Density-matrix bounds for ZnH₃⁻ along its umbrella motion at Zn, (6e, 7o)

The model geometry is planar D3h, with these bond lengths in Å: each Zn–H 1.67. The three bonds of Zn make equal angles θ with a plane through it, and are tilted rigidly, at fixed azimuths, to θ = 0°, 10°, 15°, 20°, 25°, 30° and 40°. At each point H is the Coulomb Hamiltonian of 6 electrons in the 7 natural orbitals of a ¹A′ CASSCF/def2-SVP solution, with 14 inner orbitals (10 a′, 4 a″) kept full. This finite model is defined by its integrals in double precision, and its lower bounds say nothing about the continuum.

Orbitals at 10° (Cs labels; main atomic weights; outer means beyond the valence shells):
1 (a′): σ(Zn–H); Zn 4s 44%, H1/H2 1s 29%
2 (a″): σ(Zn–H1, Zn–H2); H1/H2 1s 89%, Zn 4p 11%
3 (a′): σ(Zn–H3); H3 1s 51%, H1/H2 1s 37%
4 (a′): σ*(Zn–H); Zn 4s 51%, H1/H2 1s 28%
5 (a′): σ*(Zn–H3); Zn 4p 81%
6 (a″): on Zn; Zn 4p 76%, H1/H2 1s 11%, non-valence 13%
7 (a′): outer

E(θ) is H's lowest singlet eigenvalue, in millihartree (mEh) from −1779.229 hartree. The correlation energy will mean its depth below the restricted Hartree–Fock solution of H that is reached from Φ, the closed-shell determinant of these orbitals with most weight in that state. How do the lower bounds hold up along this path, and do MP2 or coupled cluster fall below them?

Energy bounds are rounded outwards (lower ones down, upper ones up), and MP2, CCSD and CCSD(T) energies towards E. The bounds' gaps, and the percentages that follow, come from the printed numbers.

⟨H⟩ is linear in the one- and two-electron density matrices (the moments), so its minimum under conditions that every state obeys is a lower bound, here certified in interval arithmetic. The minimizing moments are called the optimum. With annihilators a, occupations n = a†a and their total N, ⟨B†B⟩ ≥ 0 for any linear combination B of monomials aa (D), a†a† (Q) or a†a (G). For aaa (T1) or a†aa (T2), the three-electron terms cancel in ⟨B†B + BB†⟩ ≥ 0. The moments are spin-invariant, and obey the sum rules ⟨X(N − 6)⟩ = ⟨XS_z⟩ = 0 for X = 1 or a†a.

Full CI gives the trial state Ψ (¹A′), which is numerically exact, so the gaps below are the lower bounds' own slack.
θ | natural occupations | weight of Φ | correlation energy | E ≤
0° | 1.98 1.98 1.98 0.03 0.01 0.01 0.00 | 0.97 | 41.4 | −49.367
10° | 1.98 1.98 1.97 0.03 0.02 0.02 0.00 | 0.97 | 42.0 | −41.899
15° | 1.98 1.97 1.97 0.03 0.02 0.02 0.00 | 0.97 | 42.6 | −32.528
20° | 1.98 1.97 1.97 0.03 0.02 0.02 0.00 | 0.96 | 43.7 | −19.339
25° | 1.98 1.97 1.97 0.04 0.02 0.02 0.00 | 0.96 | 45.2 | −2.264
30° | 1.98 1.97 1.97 0.04 0.02 0.02 0.00 | 0.96 | 47.3 | 18.794
40° | 1.97 1.96 1.96 0.05 0.03 0.03 0.00 | 0.95 | 53.8 | 73.738

Lower bounds, with each gap as a share of the correlation energy:
θ | DQ | DQG | DQG+T1 | DQG+T1+T2
0° | −74.7 (61%) | −51.66 (5.5%) | −49.751 (0.93%) | −49.380 (0.031%)
10° | −67.6 (61%) | −44.22 (5.5%) | −42.300 (0.95%) | −41.913 (0.033%)
15° | −58.7 (61%) | −34.90 (5.6%) | −32.953 (1.0%) | −32.542 (0.033%)
20° | −46.3 (62%) | −21.79 (5.6%) | −19.803 (1.1%) | −19.355 (0.037%)
25° | −30.5 (62%) | −4.86 (5.7%) | −2.794 (1.2%) | −2.282 (0.040%)
30° | −11.9 (65%) | 15.95 (6.0%) | 18.156 (1.3%) | 18.773 (0.044%)
40° | 31.9 (78%) | 70.01 (6.9%) | 72.593 (2.1%) | 73.697 (0.076%)
mean seconds | 0.09 | 0.1 | 0.3 | 2.1

Next is the DQG optimum, uncertified. An eigenvalue is the least value of a condition's mean square over B with coefficients of norm 1 (– if above −10⁻⁵).
θ | DQG gap | largest difference from Ψ's occupations | T1 eigenvalue | T2 eigenvalue | gap closed by T1
0° | 2.293 | 0.0019 | −0.0035 | −0.0051 | 83%
10° | 2.321 | 0.0019 | −0.0035 | −0.0053 | 83%
15° | 2.372 | 0.0019 | −0.0035 | −0.0054 | 82%
20° | 2.451 | 0.0019 | −0.0036 | −0.0056 | 81%
25° | 2.596 | 0.0022 | −0.0035 | −0.0059 | 80%
30° | 2.844 | 0.0027 | −0.0034 | −0.0061 | 78%
40° | 3.728 | 0.0050 | −0.0039 | −0.0067 | 69%

At 10°, Ψ has the leading weights |2220000⟩ 0.968, |1211100⟩ 0.0049, |2111010⟩ 0.0038 (digits are occupations of that point's natural orbitals, in order). The DQG optimum violates T1, for example on orbitals 1 [σ(Zn–H)], 3 [σ(Zn–H3)], 4 [σ*(Zn–H)] and 5 [σ*(Zn–H3)]. Take B₁ = a₄↓a₃↑a₁↑ and B₂ = a₅↓a₃↑a₁↑ (braces are anticommutators).
rounded mean of | Ψ | DQG
{B₁†, B₁} = n₁↑n₃↑n₄↓ + (1−n₁↑)(1−n₃↑)(1−n₄↓) = 1 − n₁↑ − n₃↑ − n₄↓ + n₁↑n₃↑ + n₁↑n₄↓ + n₃↑n₄↓ | 0.0059 | 0.0064
{B₂†, B₂} = n₁↑n₃↑n₅↓ + (1−n₁↑)(1−n₃↑)(1−n₅↓) | 0.0015 | −0.0002
{B₁†, B₂} = [n₁↑n₃↑ − (1−n₁↑)(1−n₃↑)]a†₄↓a₅↓ = −(1 − n₁↑ − n₃↑)a†₄↓a₅↓ | −0.0029 | −0.0025
The last column's −0.0002 for B₂ is already impossible, and the cross term makes it worse. For B = B₁ + 2B₂, ⟨B†B + BB†⟩ = 0.0064 − 4×0.0002 − 4×0.0025 = −0.0044, against 0.0003 in Ψ. Alone, this 2×2 block gives E ≥ −44.17, closing 2.2% of the gap.

That optimum also violates T2, for example on orbitals 4 [σ*(Zn–H)], 5 [σ*(Zn–H3)] and 6 [on Zn]. Take B₁ = a†₄↓a₆↑a₅↑ and B₂ = a†₆↓a₅↑a₄↑.
rounded mean of | Ψ | DQG
{B₁†, B₁} = (1−n₄↓)n₅↑n₆↑ + n₄↓(1−n₅↑)(1−n₆↑) = n₄↓ − n₄↓n₅↑ − n₄↓n₆↑ + n₅↑n₆↑ | 0.0083 | 0.0090
{B₂†, B₂} = n₄↑n₅↑(1−n₆↓) + (1−n₄↑)(1−n₅↑)n₆↓ | 0.0032 | 0.0016
{B₁†, B₂} = [n₅↑ + (1−n₅↑)]a†₆↑a†₆↓a₄↓a₄↑ = a†₆↑a†₆↓a₄↓a₄↑ | 0.0041 | 0.0049
In the last column the cross term's size exceeds the Cauchy–Schwarz limit √(0.0090×0.0016) = 0.0038. For B = B₁ − 2B₂, ⟨B†B + BB†⟩ = 0.0090 + 4×0.0016 − 4×0.0049 = −0.0042, against 0.0047 in Ψ. Alone, this 2×2 block gains next to nothing.

At 40°, where the DQG gap is largest in mEh, Ψ has the leading weights |2220000⟩ 0.946, |1211100⟩ 0.0081, |1121010⟩ 0.0069. The DQG optimum violates T2, for example on orbitals 1 [σ(Zn–H)], 2 [σ(Zn–H1, Zn–H2)] and 3 [σ(Zn–H3)]. Take B₁ = a†₃↓a₂↑a₁↑ and B₂ = a†₁↓a₃↑a₂↑.
rounded mean of | Ψ | DQG
{B₁†, B₁} = n₁↑n₂↑(1−n₃↓) + (1−n₁↑)(1−n₂↑)n₃↓ = n₃↓ + n₁↑n₂↑ − n₁↑n₃↓ − n₂↑n₃↓ | 0.0117 | 0.0148
{B₂†, B₂} = (1−n₁↓)n₂↑n₃↑ + n₁↓(1−n₂↑)(1−n₃↑) | 0.0051 | 0.0002
{B₁†, B₂} = [n₂↑ + (1−n₂↑)]a†₁↑a†₁↓a₃↓a₃↑ = a†₁↑a†₁↓a₃↓a₃↑ | 0.0066 | 0.0081
In the last column the cross term's size exceeds the Cauchy–Schwarz limit √(0.0148×0.0002) = 0.0017. For B = B₁ − 2B₂, ⟨B†B + BB†⟩ = 0.0148 + 4×0.0002 − 4×0.0081 = −0.0168, against 0.0057 in Ψ. Alone, this 2×2 block gives E ≥ 70.11, closing 2.7% of the gap.

That optimum also violates T1, for example on orbitals 1 [σ(Zn–H)], 2 [σ(Zn–H1, Zn–H2)], 3 [σ(Zn–H3)], 4 [σ*(Zn–H)] and 5 [σ*(Zn–H3)]. Take B₁ = a₄↑a₂↑a₁↑ and B₂ = a₅↑a₃↑a₂↑.
rounded mean of | Ψ | DQG
{B₁†, B₁} = n₁↑n₂↑n₄↑ + (1−n₁↑)(1−n₂↑)(1−n₄↑) = 1 − n₁↑ − n₂↑ − n₄↑ + n₁↑n₂↑ + n₁↑n₄↑ + n₂↑n₄↑ | 0.0097 | 0.0129
{B₂†, B₂} = n₂↑n₃↑n₅↑ + (1−n₂↑)(1−n₃↑)(1−n₅↑) | 0.0032 | 0.0001
{B₁†, B₂} = −[n₂↑ + (1−n₂↑)]a†₁↑a†₄↑a₅↑a₃↑ = −a†₁↑a†₄↑a₅↑a₃↑ | −0.0054 | −0.0054
In the last column the cross term's size exceeds the Cauchy–Schwarz limit √(0.0129×0.0001) = 0.0011. For B = B₁ + 2B₂, ⟨B†B + BB†⟩ = 0.0129 + 4×0.0001 − 4×0.0054 = −0.0083, against 0.0009 in Ψ. Alone, this 2×2 block gives E ≥ 70.09, closing 2.1% of the gap.

MP2, CCSD (iterated from the CISD amplitudes) and CCSD(T) are floating-point values for the same H, on the restricted Hartree–Fock solution that Φ relaxes to.
θ | HOMO–LUMO gap (hartree) | MP2 | CCSD | CCSD(T)
0° | 0.77 | −35.7 | −49.238 | −49.330
10° | 0.76 | −27.9 | −41.770 | −41.863
15° | 0.76 | −18.2 | −32.398 | −32.491
20° | 0.74 | −4.5 | −19.210 | −19.303
25° | 0.72 | 13.3 | −2.136 | −2.230
30° | 0.68 | 35.4 | 18.922 | 18.826
40° | 0.51 | 93.5 | 73.893 | 73.762
All the values shown lie above the upper bounds, and so above E.

One point's lower bound and another's upper bound enclose E(40°) − E(0°), which the trial energies put at 123.105.
conditions | at least | at most | width over that
DQG | 70.01 − (−49.367) = 119.377 | 73.738 − (−51.66) = 125.398 | 4.9%
DQG+T1 | 72.593 − (−49.367) = 121.96 | 73.738 − (−49.751) = 123.489 | 1.2%
DQG+T1+T2 | 73.697 − (−49.367) = 123.064 | 73.738 − (−49.380) = 123.118 | 0.044%
DQG proves that 0° is the lowest of these points in this orbital space, whereas DQ cannot rule out 10° or 15°.